Rydberg blockade on a 27-site patch of the square lattice, at detuning Δ = 1.5

27 atoms sit on a square grid of spacing 1 (dots are empty):
  .  .  .  .  .  1  .
  .  .  .  .  .  2  3
  .  .  .  4  5  6  7
  .  .  8  9 10 11 12
  .  . 13 14 15 16  .
 17 18 19 20 21 22 23
  . 24 25 26  . 27  .
A radius of 2.1 blockades 100 pairs. No such pair may be doubly excited. In units of half the Rabi frequency, H = −Σ σˣᵢ − Δk on the allowed configurations, where k counts excited atoms and Δ = 1.5. Bound the lowest energy E₀.

Bounds, including those on Hψ/ψ, ⟨k⟩ and the cliques' levels, are rounded outwards (lower ones down, upper ones up). Widths come from the printed bounds.

Keeping the blockade only inside the cliques {1,2,3,6}, {4,8,14}, {5,9,10,11,15}, {7,12}, {13,18,19,20,25}, {16,21,22,23,27}, {17}, {24,26} enlarges the space, which can only lower the energy. Each clique is then a superatom whose drive grows as √size, with lowest level −(1.5 + √(2.25 + 4×5))/2 > −3.109, −(1.5 + √(2.25 + 4×4))/2 > −2.887, −(1.5 + √(2.25 + 4×3))/2 > −2.638, −(1.5 + √(2.25 + 4×2))/2 > −2.351 and −(1.5 + √(2.25 + 4×1))/2 = −2, so E₀ ≥ −3×3.109 − 2.887 − 2.638 − 2×2.351 − 2 = −21.554.

Off-diagonal elements are ≤ 0, so E₀ ≥ min Hψ/ψ for any ψ > 0 (Barta). The N(k) configurations with k excitations leave at most F(k) atoms free to be excited. Take ψ = 0.74ᵏ. Then Hψ/ψ (last column) is lowest for an excited set that leaves the most free:
k | N | such a set | its free atoms | F | −k/0.74 − 1.5k − 0.74F ≥
0 | 1 | {} | {1…27} | 27 | −19.98
1 | 27 | {1} | {4,5,7…27} | 23 | −19.88
2 | 251 | {1,7} | {4,8,9,10,13…27} | 19 | −19.77
3 | 1011 | {1,7,17} | {4,8,9,10,13,14,15,16,20,21,22,23,25,26,27} | 15 | −19.66
4 | 1840 | {1,7,17,25} | {4,8,9,10,14,15,16,21,22,23,27} | 11 | −19.55
5 | 1420 | {1,4,7,13,17} | {16,21,22,23,26,27} | 6 | −18.7
6 | 424 | {1,4,7,13,17,26} | {16,22,23} | 3 | −19.33
7 | 31 | {1,4,7,13,16,17,26} | {} | 0 | −19.96
So this ψ gives E₀ ≥ −19.98. From above, ψ = 0.85ᵏ weights the rows by N×0.7225ᵏ ≈ 1, 19.5, 131, 381, 501, 280, 60.3, 3.19. The unrounded weights give ⟨k⟩ ≥ 3.7849, so E₀ ≤ −(1.5 + 2/0.85)⟨k⟩ ≤ −14.58.

Now let ψ be any function of k. Barta gives E₀ ≥ −19.29 if every ratio r(k) = ψ(k+1)/ψ(k) has F(k)r(k) ≤ 19.29 − 1.5k − k/r(k−1). Rounding each down:
  r(0) = 19.29/27 → 0.7144
  r(1) = (19.29 − 1.5 − 1/0.7144)/23 → 0.7126
  r(2) = (19.29 − 3 − 2/0.7126)/19 → 0.7096
  r(3) = (19.29 − 4.5 − 3/0.7096)/15 → 0.7041
  r(4) = (19.29 − 6 − 4/0.7041)/11 → 0.6917
  r(5) = (19.29 − 7.5 − 5/0.6917)/6 → 0.7602
  r(6) = (19.29 − 9 − 6/0.7602)/3 → 0.7991
and finally 19.29 − 10.5 − 7/0.7991 ≈ 0.030 ≥ 0. This is a tridiagonal eigenproblem with squared off-diagonals (k+1)F(k) = 27, 46, 57, 60, 55, 36, 21. Rayleigh's upper bound replaces F(k) by its mean (k+1)N(k+1)/N(k), giving 27, 2²×251/27 ≈ 37.2, 3²×1011/251 ≈ 36.3, 4²×1840/1011 ≈ 29.1, 5²×1420/1840 ≈ 19.3, 6²×424/1420 ≈ 10.7, 7²×31/424 ≈ 3.58.

Or each excited atom brings its own factor:
atoms | neighbours | factor | true occupation ≈
1, 17 | 1: {2,3,6} | 1.18 | 0.67
3, 24 | 3: {1,2,6,7,12} | 0.62 | 0.03
23, 27 | 23: {12,16,21,22,27} | 0.81 | 0.22
2, 18 | 2: {1,3,5,6,7,11} | 0.58 | 0.04
4, 8 | 4: {5,6,8,9,10,14} | 0.89 | 0.28
7, 25 | 7: {2,3,5,6,11,12} | 0.79 | 0.32
12, 26 | 12: {3,6,7,10,11,16,23} | 1.05 | 0.26
22 | 22: {11,15,16,20,21,23,27} | 0.7 | 0.14
5, 13 | 5: {2,4,6,7,9,10,11,15} | 0.87 | 0.16
9 | 9: {4,5,8,10,11,13,14,15,20} | 0.35 | 0.02
6, 19 | 6: {1…5,7,10,11,12,16} | 0.28 | 0.004
11, 20 | 11: {2,5,6,7,9,10,12,15,16,22} | 0.62 | 0.04
15 | 15: {5,9,10,11,13,14,16,20,21,22} | 0.74 | 0.22
16, 21 | 16: {6,10,11,12,14,15,21,22,23,27} | 0.43 | 0.03
10, 14 | 10: {4,5,6,8,9,11,12,14,15,16,21} | 0.5 | 0.03
Of the 5005 configurations, none is worse than the first of these three:
  {3,4,11,13,17,23,26} excited, none free: −10.5 − 2/0.62 − 1/0.89 − 1/0.87 − 1/1.18 − 1/0.81 − 1/1.05 ≥ −19.034
  none excited, all free: −2×1.18 − 2×0.58 − 4×0.62 − 2×0.89 − 2×0.87 − 2×0.28 − 2×0.79 − 0.35 − 2×0.5 − 2×1.05 − 0.74 − 2×0.43 − 0.7 − 2×0.81 ≥ −19.030
  {1,5,8,12,17,21,25} excited, none free: −10.5 − 2/1.18 − 1/0.87 − 1/0.89 − 1/1.05 − 1/0.43 − 1/0.79 ≥ −19.012
So E₀ ≥ −19.034, against −19.98 with one factor.

Barta's and Rayleigh's bounds, each optimized separately, with parameters counted after symmetry and widths relative to the 5.2727 that driving provably gains below −10.5:
  ψ(k), from the two tridiagonal eigenvalues (7 parameters): [−19.2883, −14.7305], 86%
  a factor per excited atom (15 parameters, 0.2 s): [−19.0138, −15.5633], 65%
  × a function of k (21 parameters, 0.1 s): [−17.6448, −15.6017], 39%
  × a factor per free atom (35 parameters, 0.3 s): [−16.3586, −15.7402], 12%
  × pair factors at distance 2 in the blockade graph (97 parameters, 4 s): [−16.1118, −15.7546], 6.8%
  eigenvector (all 5005 configurations): [−15.7728, −15.7727]

Elsewhere ψ(k) gives [−5.60, −4.95] at Δ = −4, [−13.44, −10.27] at Δ = 0, [−21.64, −16.88] at Δ = 2 and [−141.05, −140.17] at Δ = 20. For large Δ the ends approach −7Δ − 21/Δ and −7Δ − 3.58/Δ.